Free energy of the spin-½ XYZ model on the stacked Lieb lattice at T = 10

The infinite stacked Lieb lattice has sites A, B and C in each cell (x,y,z). The bonds are A–A(0,0,1), A–B, A–B(−1,0,0), A–C, A–C(0,−1,0), B–B(0,0,1), C–C(0,0,1) and their translates, where a bare letter means cell 0. Each site has Pauli matrices X, Y, Z, and H is the sum of XᵢXⱼ + 2 YᵢYⱼ + 3 ZᵢZⱼ over bonds. Bound f = −T ln tr e^(−H/T) per site.

Bounds are rounded outwards (lower ones down, upper ones up). Gaps and their scale Δ come from the printed numbers, and Δ is rounded up.

Cover the lattice with copies of a tile of N sites. The product of their Gibbs states gives Nf ≤ −T ln tr e^(−H_tile/T) + ⟨cut bonds⟩ (Gibbs–Bogoliubov). For a lower bound, put bonds related by H's symmetries in one class, and divide each coupling in the tile by the share of its class that the tiles keep. H is then the mean of that tiling's symmetric images, and as f is concave in H, Nf is at least the scaled tile's free energy.

The tile 1 = A, 2 = B, 3 = C has these levels.
even number of ↓: on ↑↑↑, ↑↓↓, ↓↑↓, ↓↓↑, [6, 0, −1, −1; 0, −6, 3, 3; −1, 3, 0, 0; −1, 3, 0, 0] gives −8.226, 0, 1.822, 6.404
odd number of ↓: on ↑↑↓, ↑↓↑, ↓↑↑, ↓↓↓, [0, 0, 3, −1; 0, 0, 3, −1; 3, 3, −6, 0; −1, −1, 0, 6] gives −8.226, 0, 1.822, 6.404
With them unrounded, the trace is 2e^(0.82262) + 2 + 2e^(−0.1822) + 2e^(−0.6404) ≈ 9.274, and the cut bonds average zero, so f ≤ −7.4240. It lacks a class of bond, and so gives no lower bound.

These are the bounds from the most compact tiles found, with times that leave out that search.
N | bonds kept | f ≥ | f ≤ | time
3 | 2 of 7 | – | −7.4240 | <0.01 s
6 | 7 of 14 | −10.3672 | −7.8030 | 0.02 s
9 | 12 of 21 | −9.9955 | −7.9240 | 0.1 s

Now order the sites by z, then y, then x, then letter. Give each a shield, a few earlier sites, and let h be its bonds to earlier sites. By strong subadditivity, f is at least the mean over sites of ⟨h⟩ − T[S(site and shield) − S(shield)]. Each term alone is at least −T ln λmax(R), where R is e^(−h/T) traced over the site.
A has the earlier neighbours B(−1,0,0), C(0,−1,0), A(0,0,−1), and R has eigenvalues 2.156 (×4), 2.511 (×2), 3.134 (×2). Its shield then grows by C(0,0,−1), B(0,0,−1).
B has the earlier neighbours A, B(0,0,−1), and R has eigenvalues 2.000, 2.243, 2.453, 2.579. Its shield then grows by C(1,−1,0), A(1,0,−1), C(1,0,−1).
C has the earlier neighbours A, C(0,0,−1), and R has eigenvalues 2.000, 2.243, 2.453, 2.579. Its shield then grows by A(0,1,−1), B(0,1,−1), C(0,1,−1).
So −(10/3) ln(3.134 × 2.579 × 2.579) gives f ≥ −10.13. The Markov entropy decomposition instead minimizes that mean over density matrices that agree wherever their images under H's symmetries overlap, with shields grown to k sites. Its gap to the best tiling's f ≤ −7.9240 is given relative to Δ = 1.99, the most that the best lower bound lets f lie below −T ln 2.
k | unknown averages | f ≥ | gap/Δ | time
2 | 30 | −9.6395 | 86% | 0.1 s
3 | 75 | −9.1309 | 61% | 0.1 s
4 | 300 | −8.9908 | 54% | 0.6 s
5 | 1011 | −8.9178 | 50% | 10 s

These are some uncertified averages in the density matrices that attain those bounds.
average | k = 2 | k = 3 | k = 5
⟨XX⟩ on A, A(0,0,1) | −0.125 | −0.146 | −0.134
⟨YY⟩ on A, A(0,0,1) | −0.200 | −0.226 | −0.203
⟨ZZ⟩ on A, A(0,0,1) | −0.562 | −0.513 | −0.484
⟨XX⟩ on A, B | −0.130 | −0.130 | −0.124
⟨YY⟩ on A, B | −0.203 | −0.202 | −0.185
⟨ZZ⟩ on A, B | −0.558 | −0.522 | −0.476
⟨XX⟩ on B, B(0,0,1) | −0.130 | −0.146 | −0.139
⟨YY⟩ on B, B(0,0,1) | −0.200 | −0.223 | −0.204
⟨ZZ⟩ on B, B(0,0,1) | −0.555 | −0.471 | −0.430

With translations as the only lattice symmetry, k = 3 gives −9.3846. For comparison, the high-temperature series −T ln 2 − (49/3)T⁻¹ − 14T⁻² + (637/18)T⁻³ is no bound. It is set beside the bounds on f here.
T | k = 3 ≥ | tiles ≤ | series
40 | −28.161 | −27.964 | −28.142
20 | −14.812 | −14.347 | −14.710
10 | −9.131 | −7.924 | −8.669
5 | −7.899 | −5.408 | −7.009
5/2 | −8.097 | −4.816 | −8.241